Free energy of the spin-½ XYZ model on the maple-leaf lattice at T = 10

The infinite maple-leaf lattice has sites A to F in each cell (x,y). The bonds are A–B, A–C, A–D, A–E(0,−1), A–F(0,−1), B–C, B–D(−1,0), B–E(−1,0), B–F(0,−1), C–D, C–E(−1,0), C–F, D–E, D–F, E–F and their translates, where a bare letter means cell 0. Each site has Pauli matrices X, Y, Z, and H is the sum of XᵢXⱼ − 2 YᵢYⱼ + 3 ZᵢZⱼ over bonds. Bound f = −T ln tr e^(−H/T) per site.

Bounds are rounded outwards (lower ones down, upper ones up). Gaps and their scale Δ come from the printed numbers, and Δ is rounded up.

Cover the lattice with copies of a tile of N sites. The product of their Gibbs states gives Nf ≤ −T ln tr e^(−H_tile/T) + ⟨cut bonds⟩ (Gibbs–Bogoliubov). For a lower bound, put bonds related by H's symmetries in one class, and divide each coupling in the tile by the share of its class that the tiles keep. H is then the mean of that tiling's symmetric images, and as f is concave in H, Nf is at least the scaled tile's free energy.

The tile 1 = E(−1,0), 2 = A, 3 = B, 4 = C, 5 = D, 6 = F has the trace e^(2.01) + e^(1.94) + e^(1.72) + e^(1.51) + e^(1.42) + … ≈ 105.9, and the cut bonds average zero, so f ≤ −7.7708. Scaling 1–3, 2–3, 2–4, 3–4, 4–5, 5–6 by 3/2 and 1–4, 2–5, 4–6 by 2 makes the trace e^(3.40) + e^(3.25) + e^(3.01) + e^(2.53) + e^(2.34) + … ≈ 224.52, so f ≥ −9.0233.

Now order the sites by y, then x, then letter. Give each a shield, a few earlier sites, and let h be its bonds to earlier sites. By strong subadditivity, f is at least the mean over sites of ⟨h⟩ − T[S(site and shield) − S(shield)]. Each term alone is at least −T ln λmax(R), where R is e^(−h/T) traced over the site.
A has the earlier neighbours F(0,−1), E(0,−1), and R has eigenvalues 2.000, 2.176, 2.385, 2.511. Its shield then grows by E(−1,0), D(−1,0).
B has the earlier neighbours A, E(−1,0), D(−1,0), F(0,−1), and R spans 2.000 to 3.823.
C has the earlier neighbours B, A, E(−1,0), and R has eigenvalues 2.131 (×4), 2.383 (×2), 3.002 (×2). Its shield then grows by F(1,−1).
D has the earlier neighbours C, A, and R has eigenvalues 2.000, 2.176, 2.385, 2.511. Its shield then grows by F(1,−1), E(1,−1).
E has the earlier neighbour D, and R = 2.131. Its shield then grows by F(1,−1), C, E(1,−1).
F has the earlier neighbours E, D, C, and R has eigenvalues 2.131 (×4), 2.383 (×2), 3.002 (×2). Its shield then grows by F(−1,0).
So −(5/3) ln(2.511 × 3.823 × 3.002 × 2.511 × 2.131 × 3.002) gives f ≥ −10.23. The Markov entropy decomposition instead minimizes that mean over density matrices that agree wherever their images under H's symmetries overlap, with shields grown to k sites. Its gap to the best tiling's f ≤ −7.7708 is given relative to Δ = 1.41, the most that the best lower bound lets f lie below −T ln 2.
k | unknown averages | f ≥ | gap/Δ | time
1 | 147 | −8.5706 | 57% | 0.6 s
2 | 147 | −8.5417 | 55% | 0.5 s
3 | 219 | −8.3958 | 44% | 0.5 s
4 | 597 | −8.3411 | 40% | 2 s

These are some uncertified averages in the density matrices that attain those bounds.
average | k = 1 | k = 2 | k = 4
⟨XX⟩ on A, B | −0.020 | −0.019 | −0.027
⟨YY⟩ on A, B | 0.275 | 0.269 | 0.241
⟨ZZ⟩ on A, B | −0.187 | −0.186 | −0.155
⟨XX⟩ on A, D | −0.020 | −0.022 | −0.032
⟨YY⟩ on A, D | 0.263 | 0.258 | 0.216
⟨ZZ⟩ on A, D | −0.239 | −0.239 | −0.221
⟨XX⟩ on A, F(0,−1) | −0.023 | −0.022 | −0.028
⟨YY⟩ on A, F(0,−1) | 0.275 | 0.254 | 0.238
⟨ZZ⟩ on A, F(0,−1) | −0.141 | −0.139 | −0.134

With translations as the only lattice symmetry, k = 3 gives −8.4184. For comparison, the high-temperature series −T ln 2 − (35/2)T⁻¹ + (125/3)T⁻² + (83/4)T⁻³ is no bound. It is set beside the bounds on f here.
T | k = 3 ≥ | tiles ≤ | series
40 | −28.157 | −27.974 | −28.137
20 | −14.675 | −14.332 | −14.631
10 | −8.396 | −7.770 | −8.244
5 | −5.938 | −4.841 | −5.133
5/2 | −5.407 | −3.756 | −0.738